Classical Heisenberg spins on the Shastry–Sutherland lattice, with J₁, J₂, J₃, J₄ and J₅

The infinite Shastry–Sutherland lattice has sites (1,−2), (−2,−1), (2,1), (−1,2), repeated with periods (6,0) and (0,6), with metric R² = x² + y². Each site has a classical unit vector S in three dimensions, and H = Σ J Sᵢ·Sⱼ, counting each pair once, with couplings labelled by symmetry class.

class | R² | example | pairs per site
1 | 8 | (4,−1) to (2,1) | 1/2
2 | 10 | (2,1) to (−1,2) | 2
3 | 20 | (−2,−1) to (2,1) | 1
4 | 32 | (1,−2) to (5,2) | 1/2
5 | 34 | (1,−2) to (−4,1) | 2

Bound the ground-state energy per site, E₀, for (J₁, J₂, J₃, J₄, J₅) = (12, 7, 2, −3, −2), (−20, 2, 9, 5, 8), (−3, 2, 1, −1, 1) and (−12, −3, 3, −3, 1).

Decimal bounds are rounded outwards (lower ones down, upper ones up). The field that saturates the spins is rounded up, and gaps come from the printed bounds.

The Luttinger–Tisza method relaxes |S| = 1 on every site to ⟨|S|²⟩ = 1 on average. The energy is then a quadratic form in Fourier modes, so E₀ ≥ min λ(k), where λ is the lowest eigenvalue of Λ = ½ Σ J e^(ik·r), summed over the separations r from one sublattice to another. Here k·r = ux + vy, and the sublattices are those of (2,1), (1,−2), (−1,2) and (−2,−1). The nonzero upper entries are
Λ₁₂ = Λ₃₄ = (1/2)J₂(e^(i(−u+3v)) + e^(i(−u−3v))) + (1/2)J₅(e^(i(5u+3v)) + e^(i(5u−3v)))
Λ₁₃ = Λ₂₄ = (1/2)J₂(e^(i(3u+v)) + e^(i(−3u+v))) + (1/2)J₅(e^(i(3u−5v)) + e^(i(−3u−5v)))
Λ₁₄ = (1/2)J₁ e^(i(2u−2v)) + (1/2)J₃(e^(i(2u+4v)) + e^(i(−4u−2v))) + (1/2)J₄ e^(i(−4u+4v))
Λ₂₃ = (1/2)J₁ e^(i(−2u−2v)) + (1/2)J₃(e^(i(4u−2v)) + e^(i(−2u+4v))) + (1/2)J₄ e^(i(4u+4v))

Symmetric points of the zone, with some exact eigenvalues, are:
k₁ = (0°, 0°): (J₁ − 4J₂ + 2J₃ + J₄ − 4J₅)/2, (−J₁ − 2J₃ − J₄)/2 (×2), (J₁ + 4J₂ + 2J₃ + J₄ + 4J₅)/2
k₂ = (30°, 0°)
k₃ = (30°, 30°): (J₁ − 2J₃ + J₄)/2 (×2), (2J₃ − J₁ − J₄)/2 (×2)

For (12, 7, 2, −3, −2), in terms of each class's mean C = ⟨Sᵢ·Sⱼ⟩, the energy per site is E = 6C₁ + 14C₂ + 2C₃ − (3/2)C₄ − 4C₅ ≥ −55/2. A squared sum of the spins a, b, c, … of a cluster is never negative, and averaging it over the cluster's symmetry images constrains these means. Brackets give the classes of its pairs. Elaborate squares can do better than simple ones, but are listed only where they match the best bound from λ.
On the triangle a (4,−1), b (−1,2), c (1,4) [bc in class 1; ab, ac in 5], L₁ = ⟨|b + c − a|²⟩ = 3 + 2C₁ − 4C₅ ≥ 0.
On the triangle a (2,1), b (−1,2), c (1,4) [bc in 1; ab, ac in 2], L₂ = ⟨|a + b + c|²⟩ = 3 + 2C₁ + 4C₂ ≥ 0.
On the square a (1,−2), b (−2,−1), c (2,1), d (−1,2) [ab, ac, bd, cd in 2; ad, bc in 3], ⟨|a + b + c + d|²⟩ = 4 + 8C₂ + 4C₃, so L₃ = 1 + 2C₂ + C₃ ≥ 0.
On a (4,−1), b (2,1), c (−1,2), d (1,4) [ab, cd in 1; bc, bd in 2; ac, ad in 5], ⟨|b + c + d − a|²⟩ = 4 + 4C₂ − 4C₅, so L₄ = 1 + C₂ − C₅ ≥ 0. So E + 27/2 = (3/4)L₁ + (9/4)L₂ + 2L₃ + L₄ + (3/2)(1 − C₄) ≥ 0.
In floating point, λ = −13/2, −11.7154, −5/2 at the symmetric points. The least found is −12.4385, at k = (13.6°, 13.6°). A grid of N steps along each reciprocal period misses at most B(2π/N)²/8, where B sums bounds on Λ's second derivatives in those phases. With B = 103/9, the grids N = 8, 64, 8192 (refined only where needed, in interval arithmetic) have the least λ = −12.3358, −12.4377, −12.4385, and so prove E₀ ≥ −13.22, −12.452, −12.4386, in 0.1 s. The eigenvector there would need |S|² = (0.45, 1.55, 1.55, 0.45) on the sublattices.
Coplanar spins at azimuth k·r + φ on the site at r (one φ for each sublattice), with k = (0°, 36.4°), φ = (0°, 0°, −164.1°, −164.1°), all at polar angle 90° (as whenever none is given), have C = (−0.54610, −0.47020, 0.20111, 0.94832, 0.32092) and E ≤ −12.1633. Noncoplanar spins, optimized in the 32-site cell with periods (12,12), (12,−12) (directions not listed), have C = (−0.543927, −0.429919, 0.040464, 0.998168, 0.407883) and E ≤ −12.3302. So −12.4386 ≤ E₀ ≤ −12.3302. Relative to the size of the upper bound, the gaps were 123% (bonds), 9.5% (squares) and 0.88% (Luttinger–Tisza). The lower bound used only ⟨|S|²⟩ = 1, so it holds for every mode. The uniform mode has eigenvalue 33/2, so at magnetization M, E ≥ −12.4386 + 28.9386M², and a field h ≥ 57.88, which adds −hM, saturates the spins.

For (−20, 2, 9, 5, 8), E = −10C₁ + 4C₂ + 9C₃ + (5/2)C₄ + 16C₅ ≥ −83/2.
On a (1,−2), b (4,−1), c (2,1), d (−1,2) [bc in 1; ab, ac, cd in 2; ad in 3; bd in 5], L₅ = ⟨|a + 2b − c + d|²⟩ = 7 − 4C₁ + 2C₃ + 4C₅ ≥ 0.
On (1,−2), (2,1), (5,2) [ab, bc in 2; ac in 4], L₆ = ⟨|a + b + c|²⟩ = 3 + 4C₂ + 2C₄ ≥ 0.
On (−2,−1), (2,1), (1,4) [bc in 2; ab in 3; ac in 5], L₇ = ⟨|a + b + c|²⟩ = 3 + 2C₂ + 2C₃ + 2C₅ ≥ 0.
On the sites of L₄, L₈ = ⟨|2a − b + c + d|²⟩ = 7 − 2C₁ − 4C₂ + 8C₅ ≥ 0. So E + 387/14 = (33/14)L₅ + (3/14)L₆ + (15/7)L₇ + (2/7)L₈ + (29/14)(1 + C₄) ≥ 0.
Here λ = −37/2, −13.8654, −33/2 at the symmetric points. The least found is −24.1390, at k = (11.9°, 11.9°). With B = 77/3, the grids N = 8, 64, 8192 have the least λ = −24.0490, −24.1359, −24.1390, and so prove E₀ ≥ −26.1, −24.167, −24.1391, in 0.1 s. The eigenvector there would need |S|² = (0.70, 1.30, 1.30, 0.70) on the sublattices.
Coplanar spins with k = (0°, −15.5°), φ = (0°, 180°, 107.3°, −72.7°) have C = (0.74664, −0.35988, 0.02162, −0.70339, −0.84242) and E ≤ −23.9485. So −24.1391 ≤ E₀ ≤ −23.9485. The gaps were 73% (bonds), 15% (squares) and 0.80% (Luttinger–Tisza).

For (−3, 2, 1, −1, 1), E = −(3/2)C₁ + 4C₂ + C₃ − (1/2)C₄ + 2C₅ ≥ −9. Better, E + 7 = L₃ + (3/2)(1 − C₁) + 2(1 + C₂) + (1/2)(1 − C₄) + 2(1 + C₅) ≥ 0.
Here λ = −7, −1.4142, −3 at the symmetric points. The least found is −7, at k₁.
Collinear spins with k = (0°, 0°), φ = (0°, 180°, 180°, 0°) have C = (1, −1, 1, 1, −1) and E = −7. So E₀ = −7. The gaps were 29% (bonds) and 0 (squares).

For (−12, −3, 3, −3, 1), E = −6C₁ − 6C₂ + 3C₃ − (3/2)C₄ + 2C₅ ≥ −37/2.
On the sites of L₃, ⟨|b + c − a − d|²⟩ = 4 − 8C₂ + 4C₃, so L₉ = 1 − 2C₂ + C₃ ≥ 0.
On the sites of L₅, ⟨|a + 3b − 3c + d|²⟩ = 20 − 18C₁ − 6C₂ + 2C₃ + 6C₅, so L₁₀ = 10 − 9C₁ − 3C₂ + C₃ + 3C₅ ≥ 0. So E + 21/2 = 2L₉ + (2/3)L₁₀ + (1/3)(1 + C₃) + (3/2)(1 − C₄) ≥ 0.
Here λ = −17/2, −6.0208, −21/2 at the symmetric points. The least found is −21/2, at k₃.
Coplanar spins with k = (30°, 30°), φ = (0°, 180°, −60°, 0°) have C = (1, 0, −1, 1, 0) and E = −21/2. So E₀ = −21/2. The gaps were 76% (bonds) and 0 (squares).